Glauber dynamics of the three-state Potts model on the martini lattice

Every site of the martini lattice, a honeycomb with every second site replaced by a triangle (each triangle site has 2 triangle bonds and 1 linking bond; each lone site has 3 linking bonds) has a colour a, b or c. A configuration's weight has a factor 1/3 per triangle bond with equal colours and 5/3 per linking bond with equal colours. At rate 1 each site is redrawn given the rest. Bound the generator's least nonzero decay rate Δ, for all large periodic systems whose sides are multiples of 6 cells.

All bounds and ranges are rounded outwards (lower limits down, upper ones up). The percentage width comes from the printed bounds.

Dobrushin's bound. A one-site difference between two coupled copies heals at rate 1. It spreads to a neighbour no faster than its influence, the total variation by which it changes that neighbour's law. So Δ ≥ 1 − Σ influence. Throughout, outside neighbours are treated as independent, even if shared or adjacent, which only adds cases. A site's law, as one neighbour (the partner) changes, with one row for each value of its odds, up to symmetry:
other neighbours | odds a:b:c without the partner | odds if the partner is a, b, c | influence
triangle site, triangle bond:
triangle a, linking b | 1:5:3 | 1:15:9, 3:5:9, 1:5:1 | 50/119
triangle a, linking a | 5:9:9 | 5:27:27, 5:3:9, 5:9:3 | 6/17
triangle site, linking bond:
triangle ab | 1:1:3 | 5:3:9, 3:5:9, 1:1:5 | 22/119
triangle aa | 1:9:9 | 5:27:27, 1:15:9, 1:9:15 | 6/25
lone site, linking bond:
linking ab | 5:5:3 | 25:15:9, 15:25:9, 1:1:1 | 10/49
linking aa | 25:9:9 | 125:27:27, 25:15:9, 25:9:15 | 1650/8771
Here weighting triangle and lone sites 26:19 multiplies each term by the neighbour's weight over the site's, and 1 − max(2·50/119 + (19/26)·10/49, (78/19)·0.24) gives Δ ≥ 0.0105.

Pairs. Minus the generator is a sum H of projectors hₓ = 1 − (conditional average over site x), which commute unless adjacent, so H² ≥ H + Σ{h,h′} over bonds. Also {h,h′} ≥ −c(th + h′/t) for any t > 0, with c the two sites' maximal correlation given the rest. The largest distinct values:
bond | their odds without each other | joint weights | c²
triangle | 5:9:9, 5:9:9 | [[25,135,135], [135,81,243], [135,243,81]] | 36/289
triangle | 5:9:9, 1:5:3 | [[5,75,45], [27,45,81], [27,135,27]] | 0.1431
triangle | 1:5:3, 1:5:3 | [[1,15,9], [15,25,45], [9,45,9]] | 0.1661
triangle | 1:5:3, 1:3:5 | [[1,9,15], [15,15,75], [9,27,15]] | 0.1608
linking | 1:9:9, 5:5:3 | [[25,15,9], [135,225,81], [135,135,135]] | 0.0394
linking | 1:9:9, 9:25:9 | [[15,25,9], [81,375,81], [81,225,135]] | 0.0415
linking | 1:9:9, 3:5:5 | [[5,5,5], [27,75,45], [27,45,75]] | 12/245
linking | 1:1:3, 5:3:5 | [[25,9,15], [15,15,15], [45,27,75]] | 0.0359
So c ≤ 0.4076 on triangle bonds and 0.2214 on linking bonds. Then weighting triangle and lone sites 13:9 multiplies each term by the neighbour's weight over the site's, and 1 − max(2·0.4076 + (9/13)·0.2214, (13/3)·0.2214) gives Δ ≥ 0.0315.

The coefficient of h may depend on the other sites, which h leaves alone. An exact check shows {h,h′} + ah + a′h′ ≥ 0 with these a, listed by the site's odds without its partner, for partner a, b, c:
triangle site, triangle bond: 5:9:9 → 0.421, 0.345, 0.345; 9:5:9 → 0.345, 0.421, 0.345; 9:9:5 → 0.345, 0.345, 0.421; 1:5:3 → 0.361, 0.458, 0.379; 5:1:3 → 0.458, 0.361, 0.379; 3:1:5 → 0.379, 0.361, 0.458; 5:3:1 → 0.458, 0.379, 0.361; 3:5:1 → 0.379, 0.458, 0.361; 1:3:5 → 0.361, 0.379, 0.458
lone site, linking bond: 25:9:9 → 0.3, 0.259, 0.259; 5:5:3 → 0.32, 0.32, 0.3; 5:3:5 → 0.32, 0.3, 0.32; 9:25:9 → 0.259, 0.3, 0.259; 3:5:5 → 0.3, 0.32, 0.32; 9:9:25 → 0.259, 0.259, 0.3
triangle site, linking bond: 1:9:9 → 0.058, 0.178, 0.178; 1:1:3 → 0.097, 0.097, 0.143; 1:3:1 → 0.097, 0.143, 0.097; 9:1:9 → 0.178, 0.058, 0.178; 3:1:1 → 0.143, 0.097, 0.097; 9:9:1 → 0.178, 0.178, 0.058
Over its bonds, a site's a add up, for example, to 0.345 + 0.458 + 0.097 = 0.9 amid triangle ab, linking a (triangle); 0.345 + 0.458 + 0.097 = 0.9 amid triangle ac, linking a (triangle); 0.345 + 0.458 + 0.097 = 0.9 amid triangle ab, linking b (triangle); 0.379 + 0.379 + 0.143 = 0.901 amid triangle ac, linking b (triangle); 0.379 + 0.379 + 0.143 = 0.901 amid triangle ab, linking c (triangle); 0.345 + 0.458 + 0.097 = 0.9 amid triangle ac, linking c (triangle); 0.379 + 0.379 + 0.143 = 0.901 amid triangle bc, linking a (triangle). The largest possible sum is 0.901, so Δ ≥ 0.099.

Clusters. A semidefinite program shares the products in H² among the bonds and the connected sets of k sites, so that each set's Σb{h,h′} + Σah is ≥ 0 for every boundary. Then Δ ≥ 1 − Σa, summed over the sets that contain a site.
k | shapes | boundary cases | Δ ≥ (each a constant) | Δ ≥ (each a depends on the neighbours) | unknowns in the latter | seconds
2 | 2 | 81 | 0.0329 | 0.101 | 63 | 0.07
3 | 3 | 316 | 0.392 | 0.438 | 195 | 4
Without the positive products of non-neighbours, k = 3 gives 0.427.

Upper bound. Δ ≤ ⟨H²⟩/⟨H⟩ for any test function. Take Σεₓuₓ, with u = 0, 1, −1 on a, b, c and ε having phases in multiples of π/3 whose differences have mean cosine −1/2 on triangle bonds and 1 on linking bonds (averaging over the pattern's symmetric images gives every such bond that mean). With dₓ = hₓuₓ, the ratio is 1 + 2Σ_bonds Re(ε*ε′)⟨dd′⟩/Σ_sites |ε|²⟨d²⟩. Each average lies between its extremes over all boundary conditions of a surrounding patch:
patch | ⟨d²⟩ triangle | ⟨d²⟩ lone | ⟨dd′⟩ triangle | ⟨dd′⟩ linking | Δ ≤
6 sites (0.03 s) | 0.504 to 0.583 | 0.523 to 0.677 | 0.138 to 0.185 | −0.111 to −0.076 | 0.642
10 sites (0.07 s) | 0.521 to 0.563 | 0.589 to 0.625 | 0.15 to 0.172 | −0.102 to −0.084 | 0.588
12 sites (0.2 s) | 0.526 to 0.56 | 0.592 to 0.621 | 0.151 to 0.171 | −0.097 to −0.0891 | 0.571
Per cell, the last is 1 + (−3·0.151 − 6·0.0891)/(3·0.56 + 0.621). So 0.438 ≤ Δ ≤ 0.571, a width of 23% of the upper bound.